An electron in an orthorhombic nanocrystal with 16 facets

In nm, the crystal is cut out by y ≤ 3, z ≤ 2, x + z ≤ 4 and x + y + z ≤ 6, with their images under all sign changes. Bound the lowest eigenvalue λ of the continuum −∇² with hard walls, and the confinement energy 38.1λ/m meV for an effective mass of m = 0.25 electron masses.

Bounds are rounded outwards (lower ones down, upper ones up). Gaps, percentages and energies in meV come from the printed bounds.

facet | copies | corners | area | distance from (0, 0, 0) | copies×area/distance
y = 3 | 2 | (−1, 3, −2), (−3, 3, 0), (−1, 3, 2), (1, 3, 2), (3, 3, 0), (1, 3, −2) | 16 | 3 | 32/3
z = 2 | 2 | (−2, −2, 2), (−1, −3, 2), (1, −3, 2), (2, −2, 2), (2, 2, 2), (1, 3, 2), (−1, 3, 2), (−2, 2, 2) | 22 | 2 | 22
x + z = 4 | 4 | (4, −2, 0), (4, 2, 0), (2, 2, 2), (2, −2, 2) | 8√2 | 2√2 | 16
x + y + z = 6 | 8 | (4, 2, 0), (3, 3, 0), (1, 3, 2), (2, 2, 2) | 2√3 | 2√3 | 8

The volume is 32 + 88/3 + 128/3 + 32 = 136, and a ball of that volume has a lower level (Faber–Krahn), so λ ≥ 0.9697. A trial state that is constant on scaled copies of the surface gives λ ≤ π²Σ(area/distance)/(3×volume) ≈ π²×56.667/(3×136.00), at most 1.371.

The section at height z or −z has the area S = 46 − 12z for 0 ≤ z ≤ 2. By Faber–Krahn in the plane it costs at least V = (2.4048255…)²π/S, so the lowest level of −f″ + Vf is a lower bound. With each slab's least V, integrate −f″ + Vf = 1.08f downwards from f(2) = 0:

down to z | largest S | V ≥ | −f′/f
1.9 | 23.20 | 0.783 | 9.99
1.8 | 24.40 | 0.744 | 4.98
1.7 | 25.60 | 0.709 | 3.30
1.6 | 26.80 | 0.677 | 2.45
1.5 | 28.00 | 0.648 | 1.93
1.4 | 29.20 | 0.622 | 1.58
1.3 | 30.40 | 0.597 | 1.32
1.2 | 31.60 | 0.574 | 1.12
1.1 | 32.80 | 0.553 | 0.962
1 | 34.00 | 0.534 | 0.828
0.9 | 35.20 | 0.516 | 0.712
0.8 | 36.40 | 0.499 | 0.610
0.7 | 37.60 | 0.483 | 0.519
0.6 | 38.80 | 0.468 | 0.435
0.5 | 40.00 | 0.454 | 0.357
0.4 | 41.20 | 0.440 | 0.282
0.3 | 42.40 | 0.428 | 0.211
0.2 | 43.60 | 0.416 | 0.141
0.1 | 44.80 | 0.405 | 0.073
0 | 46.00 | 0.394 | 0.0040

With no node and f still growing at the middle, λ ≥ 1.08. Among states even under x → −x, y → −y and z → −z, Liu's Crouzeix–Raviart bound (8383 faces) puts the first two levels above 1.10 and 2.72. Given the second, Lehmann–Goerisch turns each Ritz upper bound into a lower one, here with polynomials on 73 tetrahedra:

degree | functions | lower | upper | gap/upper | time
2 | 98 | 1.152 | 1.179 | 2.3% | 20 ms
3 | 328 | 1.16313 | 1.16414 | 0.087% | 30 ms
4 | 776 | 1.16350 | 1.16371 | 0.018% | 80 ms
6 | 2618 | 1.163595 | 1.163624 | 0.0025% | 0.4 s

With 1.163595 ≤ λ ≤ 1.163624, the energy is 177.331 to 177.337 meV, of which Faber–Krahn proves 83% and the slices 93%. The lowest level that is odd under x → −x lies in [1.94848, 1.94915], by the same method, so it is 119.61 to 119.72 meV higher. The lowest level that is odd under y → −y lies in [2.00060, 2.00119], by the same method, so it is 127.55 to 127.65 meV higher. The lowest level that is odd under z → −z lies in [3.0873, 3.0892], by the same method, so it is 293.16 to 293.47 meV higher.